A four-state model of the As–O midpoint density in AsO⁺, bounded by hand

AsO⁺ has a bond of 1.57 Å, with z pointing from As to O. Take the Coulomb Hamiltonian Ĥ of 10 electrons (30 more are frozen) in 8 orbitals: 8σ² 9σ² 10σ² 4π⁴ of Hartree–Fock (RHF) in cc-pVTZ, and the 3 virtual combinations closest to the STO-3G space. A is the As–O midpoint density, the density of all electrons halfway between those nuclei (in a₀⁻³).

Keep only the RHF determinant Φ and the normalized parts 4π² → 5π² of ĤΦ, 10σ → 11σ of AΦ and 10σ 4π → 5π 11σ of ĤΦ. In that order, rounding defines a finite model. With rows separated by semicolons, the energy above Φ's, in 0.01 Eh, is
H = [0, 24, 0, 21; 24, 107, 0, 24; 0, 0, 67, 3; 21, 24, 3, 123],
and A = 0.25638 + 0.001B, with
B = [0, 0, 16, 0; 0, 0, 0, 0; 16, 0, −32, 0; 0, 0, 0, −32].
Enclose ⟨B⟩ in the lowest eigenvector ψ of H, whose eigenvalue is E₀. Bounds are rounded outwards.

The bounds on s² and 2sΔ, and the second proof's energy U, are rounded up before they are used. Widths and the percentage come from the printed numbers.

Without its first row and column, H has Gershgorin discs that start at 107 − 24 = 83, 67 − 3 = 64 and 123 − 24 − 3 = 96. By interlacing, its second eigenvalue is at least β = 64. The discs of B give −48 ≤ B ≤ 16. A trial vector with mean energy U and variance σ² is within an angle of ψ whose sine s obeys s² ≤ σ²/(σ² + (β − U)²). If B has mean b and variance Δ² in it, splitting ψ along and across it gives b − 2sΔ − s²(b + 48) ≤ ⟨B⟩ ≤ b + 2sΔ + s²(16 − b).

Φ itself has U = b = 0, σ² = 24² + 21² = 1017 and Δ² = 16² = 256. So s² ≤ 1017/(1017 + 64²) ≈ 0.199, 2sΔ ≤ 14.3, and ⟨B⟩ lies in [−24, 18].

First-order perturbation theory gives (1, −24/107, 0/67, −21/123), and 20 times that rounds to v = (20, −4, 0, −3). Then v·v = 425, Hv = (−159, −20, −9, −45) and Bv = (0, 0, 320, 96), so U = −2965/425 ≈ −6.9765, σ² = 27787/425 − U² ≈ 16.710, b = −288/425 ≈ −0.678 and Δ² = 111616/425 − b² ≈ 262.2. So s² ≤ 16.710/(16.710 + 70.976²) ≈ 0.00331, 2sΔ ≤ 1.87, and ⟨B⟩ lies in [−2.8, 1.3].

Correcting each entry but the first by its residual over H_ii − U gives (20, −4 + 47.9/114, 9/74, −3 + 65.9/130), and 5 times that rounds to v = (100, −18, 1, −12). Then v·v = 10469, Hv = (−684, 186, 31, 195) and Bv = (16, 0, 1568, 384), so U = −74057/10469 ≈ −7.07393, σ² = 541438/10469 − U² ≈ 1.6777, b = −1440/10469 ≈ −0.138 and Δ² = 2606336/10469 − b² ≈ 248.9. So s² ≤ 1.6777/(1.6777 + 71.074²) ≈ 0.000333, 2sΔ ≤ 0.576, and ⟨B⟩ lies in [−0.8, 0.5].

A second proof needs no gap. If H + λB − L is positive, its mean in ψ gives λ⟨B⟩ ≥ L − E₀ ≥ L − U, with U = −7.073 from the last v. Each L is just under the lowest eigenvalue of H + λB, found numerically, at the best of 12 round λ of each sign. For λ = 0.05 and L = −7.112 that matrix is [7.112, 24, 0.8, 21; 24, 114.112, 0, 24; 0.8, 0, 72.512, 3; 21, 24, 3, 128.512]. Eliminating from the last row up, exactly but shown rounded, leaves [3.6804, 20.0782, 0.3098; 20.0782, 109.6299, −0.5603; 0.3098, −0.5603, 72.442], then [3.6791, 20.0806; 20.0806, 109.6256], and finally 3.6791 − 20.0806²/109.6256 ≈ 0.0008. All pivots are positive, so ⟨B⟩ ≥ (−7.112 + 7.073)/0.05 = −0.78.

For λ = −0.05 and L = −7.078 that matrix is [7.078, 24, −0.8, 21; 24, 114.078, 0, 24; −0.8, 0, 75.678, 3; 21, 24, 3, 131.678]. Eliminating from the last row up, exactly but shown rounded, leaves [3.7289, 20.1725, −1.2784; 20.1725, 109.7037, −0.5468; −1.2784, −0.5468, 75.6097], then [3.7073, 20.1632; 20.1632, 109.6997], and finally 3.7073 − 20.1632²/109.6997 ≈ 0.001. All pivots are positive, so ⟨B⟩ ≤ (−7.078 + 7.073)/(−0.05) = 0.1.

The second proof's interval is 1.5 times narrower than the first proof's best. Together they put ⟨B⟩ in [−0.78, 0.1], and this model's ⟨A⟩ in [0.2556, 0.25648] a₀⁻³. Diagonalization (uncertified) gives E₀ = −7.086, a second eigenvalue of 66.8 against β = 64, and ⟨B⟩ = −0.340, of whose size the width is 259%. With all ¹A₁ states of these orbitals, ⟨A⟩ would be 0.2525; the bounds cover neither the truncation nor the rounding.